Raising a lower bound with batches of operators: one C–C σ bond and two C–H σ bonds of propionitrile

Propionitrile (C₃H₅N, SMILES CCC#N, with its heavy atoms numbered from the left). Bond lengths in Å: C1–C2 1.53; C1–H5, C1–H7 1.09. We keep 6 electrons in 6 localized RHF/6-31G* orbitals, and freeze the other 24. Filled in the mean field: 1 = σ(C1–C2), 2 = σ(C1–H5), 3 = σ(C1–H7). Empty: 4 = σ*(C1–C2), 5 = σ*(C1–H5), 6 = σ*(C1–H7).

Let a_p and b_p remove an up and a down electron from orbital p, and E_pq = a_p†a_q + b_p†b_q. Then H = Σ h_pq E_pq + ½ Σ (pq|rs) (E_pq E_rs − δ_qr E_ps) is defined by these rounded integrals, with h_pq = h_qp and (pq|rs) = (qp|rs) = (rs|pq). Any others are set to zero. That can drop small repulsion integrals, apart from their mean field, which we add to h. With that and the rounding, this H is only a model of the active space. Energies are in millihartree.
h11 = −2996, h22 = −2952, h33 = −2952, h44 = −2132, h55 = −2092, h66 = −2092, h12 = −142, h13 = −142, h14 = −334, h15 = −23, h16 = −23, h23 = −142, h24 = −24, h25 = −339, h26 = −38, h34 = −24, h35 = −38, h36 = −339, h45 = 23, h46 = 23, h56 = 7
(11|11) = 691, (11|22) = 398, (11|33) = 398, (11|44) = 625, (11|55) = 405, (11|66) = 405, (22|22) = 693, (22|33) = 407, (22|44) = 414, (22|55) = 636, (22|66) = 416, (33|33) = 693, (33|44) = 414, (33|55) = 416, (33|66) = 636, (44|44) = 617, (44|55) = 422, (44|66) = 422, (55|55) = 635, (55|66) = 425, (66|66) = 635
(12|12) = 15, (13|13) = 15, (14|14) = 150, (15|15) = 17, (16|16) = 17, (23|23) = 17, (24|24) = 20, (25|25) = 156, (26|26) = 20, (34|34) = 20, (35|35) = 20, (36|36) = 156, (45|45) = 22, (46|46) = 22, (56|56) = 21
(11|12) = 16, (11|13) = 16, (11|14) = −8, (11|24) = 30, (11|25) = 90, (11|26) = −14, (11|34) = 30, (11|35) = −14, (11|36) = 90, (11|56) = −24, (22|12) = 21, (22|14) = 93, (22|15) = 26, (22|16) = −14, (22|23) = 20, (22|26) = 10, (22|34) = −14, (22|35) = 28, (22|36) = 94, (22|45) = 12, (22|46) = −26, (22|56) = 8, (33|13) = 21, (33|14) = 93, (33|15) = −14, (33|16) = 26, (33|23) = 20, (33|24) = −14, (33|25) = 94, (33|26) = 28, (33|35) = 10, (33|45) = −26, (33|46) = 12, (33|56) = 8, (44|12) = 11, (44|13) = 11, (44|24) = 22, (44|25) = 99, (44|34) = 22, (44|36) = 99, (44|56) = −19, (55|12) = 14, (55|14) = 99, (55|15) = 18, (55|16) = −8, (55|23) = 13, (55|25) = −12, (55|35) = 20, (55|36) = 100, (55|46) = −20, (66|13) = 14, (66|14) = 99, (66|15) = −8, (66|16) = 18, (66|23) = 13, (66|25) = 100, (66|26) = 20, (66|36) = −12, (66|45) = −20
(12|14) = 9, (12|15) = 14, (12|24) = 15, (12|45) = 14, (13|14) = 9, (13|16) = 14, (13|34) = 15, (13|46) = 14, (14|25) = 40, (14|36) = 40, (15|24) = 13, (15|45) = 17, (16|34) = 13, (16|46) = 17, (23|26) = 16, (23|35) = 16, (23|56) = 15, (24|45) = 17, (25|36) = 40, (26|35) = 14, (26|56) = 18, (34|46) = 17, (35|56) = 18

E₀ is the lowest energy of this finite-basis H for 6 electrons with total spin 0. ⟨H⟩ is linear in the moments γ_pq = ⟨E_pq⟩ and Γ(pq|rs) = ⟨E_pq E_rs⟩ − δ_qr γ_ps, the spin-free one- and two-electron reduced density matrices (RDMs). As H is real, we can take the state to be real, with γ_pq = γ_qp and Γ(pq|rs) = Γ(rs|pq) = Γ(qp|sr). Minimizing ⟨H⟩ over all values of the moments that meet a chosen set of necessary conditions is a semidefinite program, and gives a lower bound (the variational 2-RDM method, or bootstrap).

Our operators are the excitations E_pq, the triplet excitations M_pq = √6 b_p†a_q, the singlet pairs S_pq = b_q a_p + b_p a_q, the triplet pairs T_pq = √6 a_q a_p, the hole pairs S† and T†, and c_p = √2 a_p and c†. The square roots only clear fractions. Averaging a state over all directions of its spin leaves γ and Γ unchanged, so we always do so, for trial states too. Then γ and Γ determine the averages of our operators' products.

The N-representability conditions that we impose are:
- Sum rules, two for the number of electrons and one for the total spin: Σ γ_pp = 6, Σ_r Γ(pq|rr) = 5γ_pq and Σ_r Γ(pr|rq) = −γ_pq.
- Box bounds: 0 ≤ γ_pp ≤ 2, 0 ≤ Γ(pp|qq) ≤ 4, and any other γ is within ±1 and Γ within ±2.
- ⟨A†A⟩ ≥ 0 for each single operator A above.
- The square O†O has ⟨O†O⟩ ≥ 0 for every real combination O of the operators in a chosen basis, so that their moment matrix ⟨A†B⟩ is positive semidefinite. It has a block for each type of operator, and the constant 1 counts as type E. Complete blocks give the P (S, T), Q (S†, T†) and G (E, M) conditions.

This H is small enough to diagonalize, so we do that first. To make a trial state, we take the main kets of the exact lowest state, and optimize and round their amplitudes. This trial state, which we don't normalize, gives an upper bound. In its kets, pq creates the singlet pair a_p†b_q† + a_q†b_p†, and pp creates a_p†b_p†.
ψ = 500|11 22 33⟩ − 45|11 22 66⟩ − 45|11 33 55⟩ − 42|22 33 44⟩ + 6|11 23 56⟩ + 5|12 33 45⟩ + 5|13 22 46⟩ − 4|11 22 44⟩ − 4|11 22 55⟩ − 4|11 25 36⟩ − 4|11 33 44⟩ − 4|11 33 66⟩ + 4|11 55 66⟩ − 4|14 22 36⟩ − 4|14 25 33⟩ + 4|22 44 66⟩ + 4|33 44 55⟩ − 3|22 33 55⟩ − 3|22 33 66⟩ − 2|11 23 55⟩ − 2|11 23 66⟩ − 2|12 33 44⟩ − 2|12 33 55⟩ − 2|13 22 44⟩ − 2|13 22 66⟩
Its energy is U ≈ −11052.655, and its correlation energy, counted from its first ket, is 48. The orbitals hold 1.98, 1.98, 1.98, 0.02, 0.02 and 0.02 electrons. By the gap we mean U minus the lower bound, and by a gain or loss a rise or fall of the lower bound. We also solve with complete blocks beforehand, and use that bound and E₀ to judge our progress and decide when to stop.

We start from the 111 operators that come nearest to annihilating ψ, and add 7 by a quick search that, after each solve, takes the candidate with the highest estimated gain per operator. That gives this basis:
Block E: all but the constant, E11, E22, E33, E41, E42, E43, E51, E61 and E62
Block M: all but M42, M43, M51, M52, M53, M61, M62 and M63
Block S: all but S12, S13 and S23
Block S†: all but S44†, S45†, S46†, S55†, S56† and S66†
Block T: all but T12, T13 and T23
Block T†: all but T45†, T46† and T56†
Block c: c4, c5, c6
Block c†: c1†, c2†, c3†
The bound is then −11100.2.

For a large molecule, one solve for each operator is too slow, so here we add batches of up to 7. A candidate is an operator or small group that would give its block a negative eigenvalue at the minimizer, and its square is that of the lowest eigenvector. In each round we shortlist up to 80 candidates, by cheap estimates that use ψ. Choices are made before rounding, and ties or very near ties are broken arbitrarily. Gains, losses and computed bounds follow from the rounded gaps, so a very small gain or loss shows as zero. Moments, matrix entries, weights and other diagnostics are each rounded from unrounded values, so they can disagree in the last digits, or show as zero when small. Numbers are computed in floating point unless they are called proved. Proved bounds are rounded outwards, and the windows between them come from the printed numbers, as do percentages. By the minimizer we mean the optimal moments, taken near their analytic centre if they aren't unique.

If a square averages to −v at the minimizer, forcing it up to zero should raise the bound by about kv²/2, where k is its stiffness. A new operator often gains more than that, since it allows other squares too. One extra solve gives the stiffness of every square: 1/k = gᵀ(∇²Φ)⁻¹g, where g is the gradient of that average with respect to the independent moments, and Φ = −μ Σ log det is the interior-point solver's barrier, summed over the blocks and scalar inequalities, at the central path's point with μ = gap/200.

Candidates can overlap, if they push the minimizer the same way. With C_ij = g_iᵀ(∇²Φ)⁻¹g_j, the overlap of two is C_ij/√(C_ii C_jj), and a batch's joint estimate is the maximum of w·v − wᵀCw/2 over weights w ≥ 0. We fill batches in several ways: by violation per operator, by estimate per operator, by whatever adds most to the joint estimate per operator, and by estimate within each of the two most promising blocks, if that gives a full batch that is new. To offset the factors √6, we divide the violations in blocks M, T and T† by 3 before comparing them. We then solve again for each batch and keep the best. The gains of single candidates and pairs are shown only for comparison, and the pairs are mostly those with the lowest and highest overlaps.

The dual solution is a certificate: it writes ⟨H⟩ as the bound plus nonnegative terms, such as weighted squares. A term's slack is its value in ψ, so the slacks add up to the gap and show where the bound, or ψ, falls short. In a tight certificate, an operator's square can therefore have a large weight only if the operator nearly annihilates ψ. A certificate's split into squares isn't unique, so squares that we quote in different places can come from different splits.

Round 1. The gap is 47.5.
Slack in each block or other part of the certificate, leaving out any that rounds to zero: E 20.1, M 13.3, S 5.6, S† 7.7, T 0.1, T† 0.7.
Terms with most slack, taking at most one from each block: the square of E14 + 0.57 E36 + 0.54 E25 + 0.21 E63 + … with weight 172 has 14; the square of M14 + 0.7 M66 + 0.68 M55 + 0.45 M11 + … with weight 67 has 11; the square of S11† + 0.88 S33† + 0.87 S22† − 0.28 S14† + … with weight 38 has 3.9.
The candidates in any of the batches:
add | lowest eigenvector of the enlarged matrix | eigenvalue −v | eigenvector's square in ψ | k | kv²/2 | gain
1 | 0.6 E25 + 0.5 E14 + 0.4 E36 + 0.07 + … | −0.0053 | 0.039 | 13000 | 0.2 | 0.7
E11 | 0.7 E25 + 0.5 E14 + 0.4 E36 + 0.04 E11 + … | −0.0060 | 0.037 | 11000 | 0.2 | 0.7
E22 | 0.6 E25 + 0.5 E14 + 0.4 E36 + 0.04 E22 + … | −0.0051 | 0.041 | 14000 | 0.2 | 0.7
E33 | 0.7 E25 + 0.5 E14 + 0.4 E36 + 0.04 E33 + … | −0.0053 | 0.039 | 13000 | 0.2 | 0.7
E41 | 0.7 E14 + 0.5 E25 + 0.5 E36 + 0.2 E41 + … | −0.085 | 0.052 | 3900 | 14 | 14.7
E42 | 0.9 E15 + 0.2 E24 − 0.2 E26 + 0.07 E42 + … | −0.0093 | 0.012 | 2200 | 0.1 | 0.3
E43 | E16 + 0.2 E34 − 0.09 E36 + 0.07 E43 + … | −0.011 | 0.011 | 2900 | 0.2 | 0.6
M52 | 0.6 M25 + 0.5 M36 + 0.5 M14 − 0.2 M52 + … | −0.17 | 0.16 | 400 | 5.8 | 6.7
M62 | 0.5 M35 + 0.5 M31 + 0.3 M21 − 0.04 M62 + … | −0.0061 | 0.023 | 59 | <0.1 | 0.0
M63 | 0.7 M36 + 0.5 M14 + 0.5 M25 − 0.2 M63 + … | −0.17 | 0.16 | 170 | 2.5 | 6.5
S12 | S45 + 0.2 S12 + 0.1 S15 − 0.1 S55 + … | −0.062 | 0.044 | 1000 | 1.9 | 3.7
S13 | S46 + 0.2 S13 + 0.09 S16 − 0.08 S55 + … | −0.061 | 0.046 | 960 | 1.8 | 2.5
S44† | S11† + 0.2 S44† − 0.1 S14† + 0.1 S22† + … | −0.093 | 0.021 | 1200 | 5.2 | 8.5
S55† | S22† − 0.2 S25† + 0.1 S55† + 0.07 S33† + … | −0.071 | 0.010 | 2900 | 7.3 | 6.7
S66† | S33† − 0.1 S36† + 0.1 S66† + 0.08 S22† + … | −0.071 | 0.010 | 1800 | 4.5 | 6.5
T12 | 0.9 T45 + 0.2 T14 − 0.2 T46 + 0.02 T12 + … | −0.0021 | 0.0022 | 660 | <0.1 | 0.0
Some pairs of them:
one | other | overlap | gain from both
1 | E22 | 0.97 | 6.7
1 | E33 | 0.97 | 6.6
M52 | S13 | −0.12 | 9.4
M62 | S66† | −0.38 | 6.5
The batches:
filled by | candidates | sum of estimates | joint estimate | gain
most violated | S44†; E41; S55†; S66†; S12; S13; M63 | 37.2 | 32 | 38.0
highest estimates | E41; S55†; M52; S44†; S66†; M63; S12 | 41.2 | 38 | 41.8
best joint estimate | E41; M52; S66†; S55†; M63; T12; M62 | 34.1 | 41 | 38.4
block E only | E41; E11; 1; E22; E33; E43; E42 | 15.1 | 16 | 33.5
We keep E41, M52, M63, S12, S44†, S55† and S66†. To see why E14 and E41 go together, note that E14|22 33 44⟩ = E41|11 22 33⟩. These kets have amplitudes −42 and 500 in ψ, so they cancel in E14 + 0.084 E41. Its square averages to 0.0027 in ψ, against 0.017 for E14 alone. The new certificate has E41 in the square of E14 + 0.57 E36 + 0.56 E25 + 0.13 E41 + …, with weight 230, and its cross terms with E41 supply 58 of the coefficient 150 of Γ(14|14) in ⟨H⟩.

Round 2. The gap is 5.72.
Slack by part: E 2.6, M 0.8, S 0.6, S† 0.7, T 0.3, T† 0.7.
The off-diagonal moments that lower the minimizer's energy most, relative to ψ, are γ14 = 0.008 (0.000 in ψ; coefficient −668 in ⟨H⟩, counting every term with this moment), γ36 = 0.004 (0.000 in ψ; coefficient −678 in ⟨H⟩) and Γ(16|33) = −0.04 (0.00 in ψ; coefficient 52 in ⟨H⟩).
The candidates in any of the batches:
add | eigenvector | −v | in ψ | k | kv²/2 | gain
E11, E33 | 0.4 E11 − 0.4 E33 − 0.4 E66 + 0.4 E44 + … | −0.0050 | 0.0011 | 14000 | 0.18 | 0.67
E42 | 0.5 E15 + 0.4 E24 − 0.4 E26 + 0.03 E42 + … | −0.0013 | 0.0015 | 11000 | 0.01 | 0.05
E43 | 0.6 E16 + 0.4 E34 − 0.4 E24 + 0.023 E43 + … | −0.0010 | 0.0015 | 17000 | 0.01 | 0.06
E51 | 0.5 E24 − 0.5 E16 + 0.3 E26 + 0.024 E51 + … | −0.0010 | 0.0020 | 15000 | 0.01 | 0.05
E61 | 0.6 E34 − 0.4 E15 + 0.4 E24 + 0.025 E61 + … | −0.0011 | 0.0022 | 15000 | 0.01 | 0.06
E62 | 0.5 E26 + 0.5 E35 − 0.4 E24 + 0.03 E62 + … | −0.0012 | 0.0015 | 18000 | 0.01 | 0.08
M61 | 0.6 M34 − 0.5 M36 − 0.3 M66 − 0.03 M61 + … | −0.0047 | 0.0045 | 3800 | 0.04 | 0.08
M62 | 0.7 M35 − 0.4 M36 − 0.3 M24 − 0.03 M62 + … | −0.0046 | 0.0035 | 3000 | 0.03 | 0.07
S13 | 0.7 S46 − 0.4 S66 − 0.3 S44 + 0.05 S13 + … | −0.0045 | 0.0029 | 6600 | 0.07 | 0.11
S23 | 0.8 S56 − 0.4 S44 − 0.3 S66 + 0.05 S23 + … | −0.0048 | 0.0026 | 5900 | 0.07 | 0.11
S45† | 0.8 S12† − 0.4 S33† − 0.2 S13† + 0.04 S45† + … | −0.0024 | 0.0013 | 8200 | 0.02 | 0.04
S46† | 0.7 S13† − 0.6 S22† − 0.1 S15† + 0.05 S46† + … | −0.0041 | 0.0027 | 3500 | 0.03 | 0.06
S56† | 0.8 S23† − 0.5 S11† − 0.2 S24† + 0.05 S56† + … | −0.0044 | 0.0030 | 4500 | 0.04 | 0.09
Some pairs of them:
one | other | overlap | gain from both
E42 | E51 | −0.20 | 0.10
E43 | E61 | −0.16 | 0.12
E51 | S56† | 0.35 | 0.13
E62 | S46† | 0.33 | 0.14
The batches:
filled by | candidates | sum of estimates | joint estimate | gain
most violated | S23; S13; S56†; S46†; E11, E33; S45† | 0.41 | 0.37 | 0.99
highest estimates | E11, E33; S23; S13; S56†; M61; M62 | 0.43 | 0.33 | 0.96
best joint estimate | E11, E33; S23; S13; S45†; S46†; S56† | 0.41 | 0.37 | 0.99
block E only | E11, E33; E62; E43; E61; E42; E51 | 0.23 | 0.22 | 0.98
We keep E11, E33, S13, S23, S45†, S46† and S56†. The sum E11 + E44 counts the electrons in σ(C1–C2) and σ*(C1–C2) together, and that number fluctuates much less than its parts: its variance is 0.00090 in ψ, against 0.030 for E11 alone. The new certificate has E11 in the square of E33 − E11 + 0.96 E66 − 0.95 E44 + …, with weight 73.

Round 3. The gap is 4.73.
The candidates in any of the batches:
add | eigenvector | −v | in ψ | k | kv²/2 | gain
1 | 0.4 E16 + 0.2 E34 − 0.2 E36 − 0.7 + … | −0.0012 | 0.00044 | 120000 | 0.09 | 0.79
E22 | 0.5 E22 + 0.4 E55 − 0.3 E16 − 0.3 E11 + … | −0.0068 | 0.0014 | 14000 | 0.32 | 0.79
E42 | 0.6 E15 + 0.4 E24 + 0.4 E16 + 0.017 E42 + … | −0.00057 | 0.0020 | 39000 | 0.01 | 0.04
E43 | 0.8 E34 + 0.4 E16 − 0.3 E14 + 0.018 E43 + … | −0.00063 | 0.0011 | 20000 | <0.01 | 0.03
E51 | 0.5 E36 − 0.5 E24 − 0.4 E15 − 0.016 E51 + … | −0.00049 | 0.0019 | 64000 | 0.01 | 0.04
E61 | 0.6 E16 + 0.4 E34 − 0.3 E36 + 0.016 E61 + … | −0.00047 | 0.0013 | 51000 | 0.01 | 0.05
E62 | 0.6 E35 + 0.5 E26 − 0.3 E36 + 0.018 E62 + … | −0.00062 | 0.0019 | 65000 | 0.01 | 0.05
M42 | 0.7 M15 + 0.4 M24 + 0.3 M16 − 0.023 M42 + … | −0.0021 | 0.0036 | 3900 | 0.01 | 0.03
M42, M51 | 0.6 M24 + 0.5 M15 − 0.3 M25 + 0.3 M26 + … | −0.0041 | 0.0029 | 4200 | 0.04 | 0.08
M43 | 0.6 M16 + 0.4 M34 + 0.4 M25 − 0.021 M43 + … | −0.0022 | 0.0030 | 3600 | 0.01 | 0.04
M43, M61 | 0.5 M34 + 0.5 M16 + 0.3 M25 − 0.3 M36 + … | −0.0041 | 0.0025 | 3700 | 0.03 | 0.11
M51 | 0.7 M24 − 0.4 M25 + 0.4 M26 − 0.022 M51 + … | −0.0025 | 0.0036 | 5000 | 0.02 | 0.04
M53 | 0.7 M26 − 0.5 M25 + 0.4 M24 − 0.021 M53 + … | −0.0020 | 0.0035 | 4800 | 0.01 | 0.03
M61 | 0.5 M34 − 0.4 M36 − 0.4 M66 − 0.021 M61 + … | −0.0021 | 0.0032 | 6500 | 0.01 | 0.06
Some pairs of them:
one | other | overlap | gain from both
1 | E22 | 0.65 | 0.79
1 | E42 | −0.09 | 0.82
E62 | M43 | 0.07 | 0.08
M43 | M61 | 0.64 | 0.11
The batches:
filled by | candidates | sum of estimates | joint estimate | gain
most violated | E22; 1; M51; M43; M61; M42; M53 | 0.47 | 0.31 | 0.88
highest estimates | E22; 1; M42, M51; M43, M61; E62 | 0.49 | 0.33 | 0.92
best joint estimate | E22; E62; E42; E61; E51; M43, M61 | 0.39 | 0.35 | 1.01
block E only | E22; 1; E62; E51; E42; E61; E43 | 0.45 | 0.34 | 1.03
We keep the constant, E22, E42, E43, E51, E61 and E62. The sum E22 + E55 counts the electrons in σ(C1–H5) and σ*(C1–H5) together, and that number fluctuates much less than its parts: its variance is 0.0010 in ψ, against 0.034 for E22 alone. The new certificate has E22 in the square of E22 + 0.98 E55 + 0.54 E66 − 3.06 + …, with weight 363.

With 21 operators added, the bound is −11056.36 and the gap is 3.70. We stop here, because little is left to gain in this way.

To judge what completing one block would gain, we can add up kv²/2 over the negative eigenvectors that it would have at the last minimizer:
block | lowest eigenvalue | Σ kv²/2 | gain
M | −0.0039 | 0.02 | 0.06
T | −0.000063 | <0.01 | 0.01
T† | −0.000050 | <0.01 | 0.01
Completing every block, which gives all of P, Q and G, would leave a gap of 3.64. Adding the T1 and T2 conditions as well, ⟨O†O + OO†⟩ ≥ 0 for every cubic O, would leave 0.289.

Call an orbital full if it holds over 1.5 electrons in ψ, empty if under 0.5, and otherwise half-full. This is what the bound loses when a whole class of operators is taken out of the basis, leaving aside the constant and any linear operators:
block | takes electrons from | puts them into | operators | loss
E | full | full | 9 | 5.45
E | empty | full | 9 | 134.3
E | full | empty | 9 | 132.6
E | empty | empty | 9 | 5.38
M | full | full | 9 | 0.17
M | empty | full | 9 | 6.68
M | full | empty | 3 | 6.65
M | empty | empty | 9 | 0.15
S | full, full | – | 6 | 2.10
S | empty, full | – | 9 | 0.17
S | empty, empty | – | 6 | 2.11
S† | – | full, full | 6 | 2.39
S† | – | empty, full | 9 | 0.13
S† | – | empty, empty | 6 | 2.36
T | empty, full | – | 9 | 0.01
T | empty, empty | – | 3 | 0.00
T† | – | full, full | 3 | 0.00
T† | – | empty, full | 9 | 0.00

The sum-of-squares certificate for the conditions that we chose, rounded to rational numbers and verified in exact arithmetic, proves E₀ ≥ −11056.36. These are some of its main squares:
weight | operator | slack
404 | E14 + 0.13 E25 + 0.13 E36 − 0.22 + … | 0.14
394 | E25 − 0.15 E55 − 0.15 E22 + 0.29 + … | 0.12
388 | E36 − 0.15 E66 − 0.15 E33 + 0.26 + … | 0.11
353 | E22 + 0.98 E55 + 0.56 E66 − 3.09 + … | 0.31
248 | E33 + 0.97 E66 + 0.2 E23 − 2 + … | 0.33
74 | M36 + 0.32 M66 + 0.3 M33 + 0.25 M25 + … | 0.11
Since E14 puts an electron into the nearly full σ(C1–C2), it nearly annihilates ψ, and its square averages to only 0.017 there.

With the trial state, we have proved −11056.36 ≤ E₀ ≤ −11052.65, a window of 3.71, or 7.7% of ψ's correlation energy. Our earlier diagonalization gave E₀ ≈ −11052.91, so the lower bound is off by 3.45 and the upper by 0.26.